Branching on symmetry in a 2-RDM bound: 11 electrons in 7 orbitals of S₃⁻ as a chain with spacing 2.05 Å and an angle of 160°

S₃⁻, as a chain with spacing 2.05 Å and an angle of 160°. It lies in the yz plane. We keep 11 electrons in 7 localized ROHF/cc-pVDZ orbitals of the doublet, and freeze the other 38. Filled in the mean field: 1 = σ(S1–S2), 2 = sp(S2), 3 = πx(S1–S2), 4 = πx(S2–S3), 5 = p(S1). Half filled: 6 = px(S1) − px(S2) + px(S3). Empty: 7 = σ*(S1–S2).

H = Σ h_pq E_pq + ½ Σ (pq|rs)(E_pq E_rs − δ_qr E_ps), where E_pq = a_p†a_q + b_p†b_q, and a and b annihilate up and down electrons. Our bounds are for this finite model, defined by these rounded integrals, with h_pq = h_qp, (pq|rs) = (qp|rs) = (rs|pq) and all others zero. Repulsion integrals under 8 were replaced by their mean field. All energies are in millihartree.
h11 = −3941, h22 = −3615, h33 = −3142, h44 = −2480, h55 = −3037, h66 = −2942, h77 = −3141, h12 = −286, h15 = −59, h17 = 121, h25 = −100, h27 = 113, h34 = −192, h36 = 116, h46 = 453
(11|11) = 548, (11|22) = 370, (11|33) = 364, (11|44) = 226, (11|55) = 341, (11|66) = 335, (11|77) = 434, (22|22) = 598, (22|33) = 271, (22|44) = 271, (22|55) = 234, (22|66) = 360, (22|77) = 326, (33|33) = 389, (33|44) = 176, (33|55) = 370, (33|66) = 282, (33|77) = 361, (44|44) = 389, (44|55) = 152, (44|66) = 282, (44|77) = 207, (55|55) = 452, (55|66) = 246, (55|77) = 365, (66|66) = 328, (66|77) = 303, (77|77) = 414
(12|12) = 19, (13|13) = 29, (15|15) = 16, (16|16) = 17, (17|17) = 98, (23|23) = 13, (24|24) = 13, (26|26) = 46, (27|27) = 23, (34|34) = 11, (35|35) = 20, (36|36) = 70, (37|37) = 18, (46|46) = 70, (57|57) = 19, (67|67) = 14
(11|12) = 34, (11|17) = −43, (11|25) = 15, (11|27) = −35, (11|34) = 26, (11|36) = −22, (11|46) = −74, (22|12) = 14, (22|15) = 20, (22|17) = −84, (22|27) = 9, (22|34) = 41, (22|36) = −80, (22|46) = −80, (33|12) = 16, (33|17) = 39, (33|27) = −25, (33|36) = 53, (33|46) = −56, (44|17) = −43, (44|27) = 16, (44|36) = −56, (44|46) = 53, (55|12) = 11, (55|17) = 71, (55|27) = −26, (55|36) = 71, (55|46) = −45, (66|12) = 14, (66|17) = −44, (66|34) = 21, (66|36) = −41, (66|46) = −41, (77|12) = 18, (77|17) = 15, (77|27) = −25, (77|34) = 10, (77|36) = 18, (77|46) = −58
(12|17) = −10, (12|27) = −18, (12|46) = −8, (13|16) = −13, (13|23) = 8, (13|26) = −16, (13|37) = 8, (13|67) = 17, (15|57) = 14, (16|23) = −9, (16|26) = 15, (16|37) = 9, (16|67) = −10, (17|34) = −20, (17|36) = 62, (17|46) = 14, (23|24) = 12, (23|26) = −23, (24|26) = −23, (26|67) = −9, (34|36) = −20, (34|46) = −20, (35|56) = 10

We want a narrow window on the energy E of the lowest doublet. Does symmetry help more than further positivity conditions? The variational 2-RDM (two-electron reduced density matrix) lower bound, or bootstrap, is a semidefinite program. Its unknowns are the one- and two-body moments (expectation values), and it minimizes ⟨H⟩ under conditions that the true state meets. The moments that it finds, the minimizer, need not be those of any state. They can be taken real, and averaged over spin rotations and the changes of orbitals' signs that leave H unchanged. For an open shell, averaging over rotations makes the program smaller but the bound weaker. We start with the sum rules ⟨N⟩ = 11, ⟨E_pq N⟩ = 11⟨E_pq⟩ and ⟨S²⟩ = ¾, and with ⟨O†O⟩ ≥ 0 for every O that removes two electrons (the P condition), adds two (Q) or moves one (G). Our plan from the start is to branch on a symmetry. In the first step we compare that with some cheap conditions, and then we set a target for the gap. At each later step we try further conditions, going on to larger ones, up to a limit, if none gains much. We shortlist them by their results, and from that list keep the cheapest that meets the target, or else the cheapest that gains at least two thirds as much as the best.

For orbital 1, say, α1 = a1†a1, β1 = b1†b1, α1′ = 1 − α1, n1 = E11, m1 = 2 − n1, q1 = n1 − 1, S1 is its spin, and z1, s1 and d1 project on zero, single and double occupation. A configuration lists the number of electrons in each orbital. The upper bound comes from a trial state, here the lowest doublet eigenvector, at −19350.072. Its main configurations, with their weights rounded down, are 2222210 96.6%, 1212221 1.2%, 2212220 0.78%, 0222212 0.55%, 2112221 0.17%, 2221220 0.15%. Numbers are computed in floating point unless they are called proved. Proved bounds are rounded outwards. Unproved energies and gains can be off by 1 in their last digit, as we round them so that they add up. Working uses the printed numbers, an expectation value given without working uses the unrounded moments, and a 0 may be a small number rounded.

Step 1. P, Q and G give −19351.282, which leaves a gap of 1.210. We show a few of the moments, rounded, in units of 10⁻⁵. We mostly pick ones that differ a lot from the trial state's, or that a test below depends on.
moment | meaning | trial state | minimizer
m1n7 | holes in σ(S1–S2) times electrons in σ*(S1–S2) | 3690 | 4165
m3n7 | holes in πx(S1–S2) times electrons in σ*(S1–S2) | 1790 | 2149
S1·S3 | spin correlation of σ(S1–S2) and πx(S1–S2) | −235 | −420
S1·S6 | spin correlation of σ(S1–S2) and orbital 6 | 17 | 300
S6·S7 | spin correlation of orbital 6 and σ*(S1–S2) | −35 | −153
E71 | an electron from σ(S1–S2) to σ*(S1–S2) | 4013 | 4151
E61E73 | electrons from σ(S1–S2) to orbital 6 and from πx(S1–S2) to σ*(S1–S2) | 5105 | 3762
Against the trial state, the minimizer changes the terms of H that move no electrons by +2.33. Among the others, it saves most on moving two electrons from σ(S1–S2) and πx(S1–S2) to orbital 6 and σ*(S1–S2) (−1.25), then an electron from σ(S1–S2) to σ*(S1–S2) (−0.70), then a pair from σ(S1–S2) to σ*(S1–S2) (−0.55).

To find the numbered tests, we scan thousands of simple inequalities at the minimizer, and pick a few that it breaks, favouring short ones with a large estimated gain.

(1) X = α1′ + α2′ + α3′ + β5′ − α7 takes integer values, so X(X − 1) ≥ 0.
⟨½X(X − 1)⟩ = ⟨α7 + α1′α2′ + α1′α3′ + α1′β5′ − α1′α7 + α2′α3′ + α2′β5′ − α2′α7 + α3′β5′ − α3′α7 − β5′α7⟩ = 1773 + 2 + 252 + 6 − 1380 + 46 + 11 − 212 + 7 − 425 − 135 = −55, which is impossible. The trial state gives 20.2. Mixing in 55/75.2 ≈ 73% of the trial state would repair it, so alone it can close at most that much of the gap.

Erdahl's T2 condition is ⟨O†O + OO†⟩ ≥ 0 for any sum O of products of a creator followed by two annihilators. The three-body terms cancel. Three sets in braces give the orbitals for each of O's three factors. Doublet or quartet limits O to that spin. We can ask that a few orbitals have a positive reduced density matrix, with only the electron numbers and spins that the other orbitals can complete. Its higher moments are new unknowns, shared with any other condition on those orbitals.
A condition's cost is its number of Lagrange multipliers: one for an equation or inequality, and r(r + 1)/2 for each spin block with r rows, which makes 3724 for P, Q and G. Its least eigenvalue is that of its matrix at the current minimizer, in the moments' units, with a row for each distinct product of operators. Its gain is the rise in the bound when we add it and solve again. A density matrix has a row for each allowed state. Higher moments are chosen to make the least eigenvalue as large as possible, even where kept conditions share them.
To search for good orbitals for a type of condition, we estimate the gains of many choices, solve with up to three of the most promising, and list the best. Other candidates may just take the orbitals of a numbered test. In all we solve with 9 conditions, and list 5.
condition | cost | least eigenvalue | gain
(1) alone | 1 | – | 0.075
doublet T2 on {3,6}†{1}{1,2,7} | 55 | −169 | 0.166
quartet T2 on {3,6,7}†{1,3,7}{2,3,7} | 171 | −138 | 0.206
T2 on {1,7}†{1,7}{3,6} | 172 | −219 | 0.219
density matrices of {1,2,7}, {1,3,7} and {1,6,7} | 210 | −56 | 0.412

Now consider symmetry. Every term of H changes the number of electrons in {3,4,6} by an even amount, so an eigenstate can be taken to have a definite parity there, which is that of the number of singly occupied orbitals.
{3,4,6} is odd in the trial state, which requires four inequalities. The minimizer does worst on −1 + s3 + s4 + s6 ≥ 0, with ⟨−1 + s3 + s4 + s6⟩ = −100000 + 2379 + 182 + 97296 = −143, which shows that it mixes in the other parity.

We can add the density matrix of such a set with both parities, or branch: solve once with only its even states and once with only its odd ones, and take the lower of the two bounds.
orbitals | both parities | even | odd | gain
{3,4,6} | −19351.282 | −19283.555 | −19351.120 | 0.162
As planned, we branch on {3,4,6}, which gains less than the best of the conditions above, even though we put a low cap on their cost. Adding all of T1 instead, as defined below, would gain 0.185 at a cost of 6958. The even branch is already above the trial state, so only the odd one needs more work, and its gap is 1.048. We set a target of 0.1. From now on, a density matrix keeps only the states that can occur in that branch.

Step 2.
moment | meaning | trial state | minimizer
S1·S3 | spin correlation of σ(S1–S2) and πx(S1–S2) | −235 | −497
S1·S6 | spin correlation of σ(S1–S2) and orbital 6 | 17 | 280
S2·S6 | spin correlation of sp(S2) and orbital 6 | −33 | −6
E52² | a pair from sp(S2) to p(S1) | 115 | 164
E61E73 | electrons from σ(S1–S2) to orbital 6 and from πx(S1–S2) to σ*(S1–S2) | 5105 | 3180

T1 is like T2, but for products of three annihilators. The negative eigenvalues of the whole T1 matrix, over spin orbitals, add up to −1073 in those units, with most weight on products of the orbitals 377 (27%), 177 (27%), 167 (10%) and 166 (10%). Those of T2 add up to −9440, led by 7†17 (6%), 1†17 (5%), 6†67 (5%) and 3†17 (5%).

(2) While orbital 6 holds one electron, the other orbitals have spin 0 or 1, to make ½ in all. Then S6·S = ½(S² + S6² − (S − S6)²) is ¾ or −¼. So S6·S ≤ ¾ s6.
⟨S6·S⟩ = ⟨¾ s6 + S1·S6 + S2·S6 + S3·S6 + S4·S6 + S5·S6 + S6·S7⟩ = ¾(97368) + 280 + (−6) + 0 + 0 + 4 + (−126) = 73178
⟨¾ s6 − S6·S⟩ = ¾(97368) − 73178 = −152, which is impossible. The trial state gives 54. So alone it can close at most 152/206 ≈ 74% of the gap.

(3) Let T = S5 + S6, the spin of p(S1) and orbital 6, and R = S − T. They must couple to spin ½, so T·S = ½(S² + T² − R²) is 0 if T² = 0, and otherwise has these ranges: T² = ¾, −¼ to ¾; T² = 2, −½ to 1. So T² − T·S ≥ 0.
⟨T·R⟩ = ⟨S1·S5 + S2·S5 + S3·S5 + S4·S5 + S5·S7 + S1·S6 + S2·S6 + S3·S6 + S4·S6 + S6·S7⟩ = 8 + (−6) + 0 + 0 + (−1) + 280 + (−6) + 0 + 0 + (−126) = 149
With T·S = T² + T·R, ⟨T² − T·S⟩ = ⟨−T·R⟩ = −149, which is impossible. The trial state gives 53. So alone it can close at most 149/202 ≈ 74% of the gap.

(4) An orbital that is empty or doubly occupied acts as a spin ½ (Anderson's pseudospin), which adding a pair flips. W = ¼[(n2 − 1)(n5 − 1) + (E25² + E52²)] is a product of the pseudospins of sp(S2) and p(S1). It is ¼ or −¾ if neither is singly occupied, and otherwise 0. So W ≤ ¼(1 − s2).
⟨¼(1 − s2) − W⟩ = ⟨¼ m5 + ½ z2 − ¼ m2m5 − ½ E52²⟩ = ¼(227) + ½(67) − ¼(80) − ½(164) = −11.75, which is impossible. The trial state gives 11.6.

T2′ extends T2 by letting each of its two squares add its own single annihilators, on any of the same orbitals, to O. Braces limit O to some orbitals.
We solve with 15 conditions, and list 11.
condition | cost | least eigenvalue | gain
(3) alone | 1 | – | 0.040
(2) alone | 1 | – | 0.030
(2) for every choice of orbitals | 7 | – | 0.030
(3) for every choice of orbitals | 21 | – | 0.043
(4) for every choice of orbitals | 42 | – | 0.009
T2′ on {1,5} | 81 | −6.8 | 0.001
density matrices of {1,2,7}, {1,3,7} and {1,6,7} | 122 | −145 | 0.350
quartet T2 on {1,3,6,7}†{1,3,7}{2,3,7} | 300 | −91 | 0.108
doublet T1 on {6,7}{1,6,7}{1,2,3,7} | 300 | −98 | 0.021
T2 on {3,6}†{1,7}{1,2,5} | 308 | −183 | 0.128
T2′ on {3,6}†{1,2}{1,7} | 321 | −184 | 0.130
We keep the density matrices of {1,2,7}, {1,3,7} and {1,6,7}, and the gap falls to 0.698.

Step 3. The unit is now 10⁻⁴.
moment | meaning | trial state | minimizer
n7 | electrons in σ*(S1–S2) | 322 | 348
q6n7 | excess electrons in orbital 6 times electrons in σ*(S1–S2) | 151 | 177
S6·S7 | spin correlation of orbital 6 and σ*(S1–S2) | −4 | 1
E71 | an electron from σ(S1–S2) to σ*(S1–S2) | 401 | 406
E71E63 | electrons from σ(S1–S2) to σ*(S1–S2) and from πx(S1–S2) to orbital 6 | −1547 | −1602

The negative eigenvalues of T1 add up to −23, led by 377 (41%), 177 (27%), 277 (23%) and 577 (7%). Those of T2 add up to −390, led by 1†37 (4%), 6†17 (4%), 1†17 (4%) and 2†57 (4%).

We solve with 17 conditions, and list 8.
condition | cost | least eigenvalue | gain
quartet T2 on {5,7}†{1,5,7}{2,5,7} | 78 | −1.5 | 0.012
T2′ on {2,5} | 81 | −0.14 | 0.000
T2′ on {5}†{1,2}{2,5} | 97 | −0.52 | 0.002
density matrices of {1,2,5}, {2,3,5} and {2,5,7} | 112 | −4.4 | 0.067
T2 on {1,2,7}†{6}{1,2,7} | 216 | −3.7 | 0.048
T1 on {1,2,3,4} | 220 | 9684 | 0.000
T2 on {1,2,5,7}†{6}{1,2,5,7} | 664 | −4.2 | 0.061
T2′ on {1,2,3,6,7}†{7}{3,6,7} | 685 | −3.4 | 0.168
We keep T2′ on {1,2,3,6,7}†{7}{3,6,7}, and the gap falls to 0.530.

Step 4.
moment | meaning | trial state | minimizer
n7 | electrons in σ*(S1–S2) | 322 | 346
z5 | p(S1) empty | 9 | 11
S5·S6 | spin correlation of p(S1) and orbital 6 | 0 | −5
S6·S7 | spin correlation of orbital 6 and σ*(S1–S2) | −4 | 3
E71E63 | electrons from σ(S1–S2) to σ*(S1–S2) and from πx(S1–S2) to orbital 6 | −1547 | −1589
Against the trial state, the minimizer changes the terms of H that move no electrons by +1.17. Among the others, it saves most on moving two electrons from σ(S1–S2) and πx(S1–S2) to orbital 6 and σ*(S1–S2) (−0.49), then an electron from σ(S1–S2) to σ*(S1–S2) (−0.33), then a pair from σ(S1–S2) to σ*(S1–S2) (−0.19).

The negative eigenvalues of T1 add up to −23, led by 377 (41%), 177 (27%), 277 (21%) and 577 (7%). Those of T2 add up to −312, led by 5†56 (4%), 1†37 (4%), 6†17 (3%) and 7†67 (3%).

(5) The spin of orbital 6 can couple to p(S1) only while that holds one electron, and S5·S6 is −¾ in a singlet and ¼ in a triplet. So S5·S6 ≥ −¾ s5.
⟨¾ s5 + S5·S6⟩ = ¾(2) + (−5) = −3.5, which is impossible. The trial state gives 0.4.

We solve with 32 conditions, and list 12. From a long list like this one we also drop some at random, but never the best of all.
condition | cost | least eigenvalue | gain
(5) alone | 1 | – | 0.003
(5) for every choice of orbitals | 42 | – | 0.003
density matrix of {1,2,3,7} | 132 | −0.86 | 0.070
T2′ on {2,5,6} | 606 | −2.6 | 0.004
T2′ on {1,2,5,7}†{6}{1,2,4,5,7} | 1588 | −4.0 | 0.018
T2 on {1,2,7}†{1,2,7}{3,4,6} | 1863 | −6.5 | 0.042
T1 on {1,3,7}{1,2,3,5,7}{2,3,5,6,7} | 1960 | −4.8 | 0.019
T1 on {1,2,3,5,6,7} | 2695 | −4.8 | 0.019
T2′ on {1,2,3,7} | 2928 | −2.7 | 0.028
quartet T2 on {1,2,3,4,5,7}†{1,3,5,6,7}{2,3,5,6,7} | 4095 | −4.4 | 0.087
T2′ on {1,2,3,6,7} | 10455 | −8.4 | 0.213
quartet T2 | 10878 | −4.5 | 0.121
We keep T2′ on {1,2,3,6,7}, and the gap falls to 0.317.

Step 5.
moment | meaning | trial state | minimizer
n7 | electrons in σ*(S1–S2) | 322 | 339
z5 | p(S1) empty | 9 | 11
S5·S6 | spin correlation of p(S1) and orbital 6 | 0 | −4
E71 | an electron from σ(S1–S2) to σ*(S1–S2) | 401 | 402
E71E63 | electrons from σ(S1–S2) to σ*(S1–S2) and from πx(S1–S2) to orbital 6 | −1547 | −1561

The negative eigenvalues of T1 add up to −16, led by 177 (48%), 377 (28%), 277 (14%) and 577 (6%). Those of T2 add up to −135, led by 5†56 (6%), 1†17 (4%), 6†67 (3%) and 7†17 (3%).

(6) W = 3 S5·S6 + 2 S2·S5 vanishes unless p(S1) has an unpaired electron. If only orbital 6 has one too, W ≥ −9/4, and if only 2 has, W ≥ −3/2. If both have, W is 5/4 in the quartet and −5/4 ± ½√7 in the doublets. So, rounding down, W ≥ −(21/8) s5.
⟨(21/8) s5 + 3 S5·S6 + 2 S2·S5⟩ = (21/8)(3) + 3(−4) + 2(−1) ≈ −6.1, which is impossible. The trial state gives 0.9.

condition | cost | least eigenvalue | gain
(6) alone | 1 | – | 0.002
density matrices of {1,2,5,6} and {1,2,5,7} | 209 | – | 0.135
(6) for every choice of orbitals | 210 | – | 0.002
T2 on {1,2,5,7}†{3,6}{1,2,5,7} | 2608 | −2.4 | 0.023
quartet T2 on {1,2,3,5,6}†{1,3,5,6,7}{2,3,5,6,7} | 2850 | −2.3 | 0.019
all of T1 | 6958 | −4.1 | 0.037
T2′ on {1,2,3,5,7}†{1,3,5,7}{1,2,3,5,7} | 9790 | −2.2 | 0.068
T2′ on {1,2,3,5,6,7}†{1,3,7}{1,2,3,5,6,7} | 17853 | −1.8 | 0.131
T2 on {1,2,3,5,6,7}†{1,2,3,5,7}{1,2,3,5,6,7} | 26250 | −4.0 | 0.093
We keep the density matrices of {1,2,5,6} and {1,2,5,7}, and the gap falls to 0.182.

Step 6. The unit is now 10⁻⁵.
moment | meaning | trial state | minimizer
d7 | σ*(S1–S2) doubly occupied | 817 | 874
m5 | holes in p(S1) | 189 | 224
n7 | electrons in σ*(S1–S2) | 3223 | 3328
E71² | a pair from σ(S1–S2) to σ*(S1–S2) | −14752 | −14850
E61E74 | electrons from σ(S1–S2) to orbital 6 and from πx(S2–S3) to σ*(S1–S2) | 1231 | 2186

The whole T1 matrix has hardly any negative part. The negative eigenvalues of T2 add up to −615, led by 1†17 (5%), 6†37 (4%), 7†17 (4%) and 5†57 (4%).

A triangle inequality says that the probabilities of an occupation pattern on three spin orbitals and of its opposite have a nonnegative sum.
We solve with 9 conditions, and list 8.
condition | cost | least eigenvalue | gain
density matrix of {2,5,6,7} | 132 | −1.2 | 0.015
all triangle inequalities | 728 | 5.2 | 0.000
all of T1 | 6958 | 8.4 | 0.000
quartet T2 on {1,2,3,5,6,7}†{1,3,4,5,6,7}{2,3,4,5,6,7} | 8001 | −6.4 | 0.008
T2′ on {1,2,3,5,6,7}†{1,3,7}{1,2,3,5,6,7} | 17853 | −7.0 | 0.031
T2′ on {1,2,3,4,7}†{1,2,3,6,7}{1,2,3,5,6,7} | 20805 | −18 | 0.053
T2 on {1,2,3,4,5,6,7}†{1,6,7}{1,2,3,4,5,6} | 30765 | −18 | 0.034
T2′ on {1,2,3,4,6,7}†{1,2,5,6,7}{1,2,3,4,5,6,7} | 47730 | −47 | 0.160
The last addition has cut the gain of all of T1 from 0.037 to 0.000. We keep T2′ on {1,2,3,4,6,7}†{1,2,5,6,7}{1,2,3,4,5,6,7}, and the gap falls to 0.022.

That meets the target. Without branching, the same additions and the density matrix of {3,4,6} with both parities would leave 0.071. For comparison, the odd branch would leave 0.941 with all of T1 at a cost of 6958, or 0.012 with all of T2′ at a cost of 74781.

For the member of the multiplet with Sz = S, which S₊ annihilates, instead of the average over rotations, P, Q and G alone would cost 10675 and leave an energy gap of 0.366.

For the conditions that we kept, the Lagrange multipliers write H as a constant plus terms with nonnegative expectation values (a sum-of-squares certificate, too long to print). Rounding them and the trial state, checking in exact arithmetic and rounding the result outwards proves that the even branch is at least −19283.555, and that −19350.094 ≤ E ≤ −19350.072.
Evaluating the certificate in the trial state shows where the remaining gap is, rounded so as to add up: 0.003 in Q and 0.019 in T2′ on {1,2,3,4,6,7}†{1,2,5,6,7}{1,2,3,4,5,6,7}. The other conditions have under 0.001 each.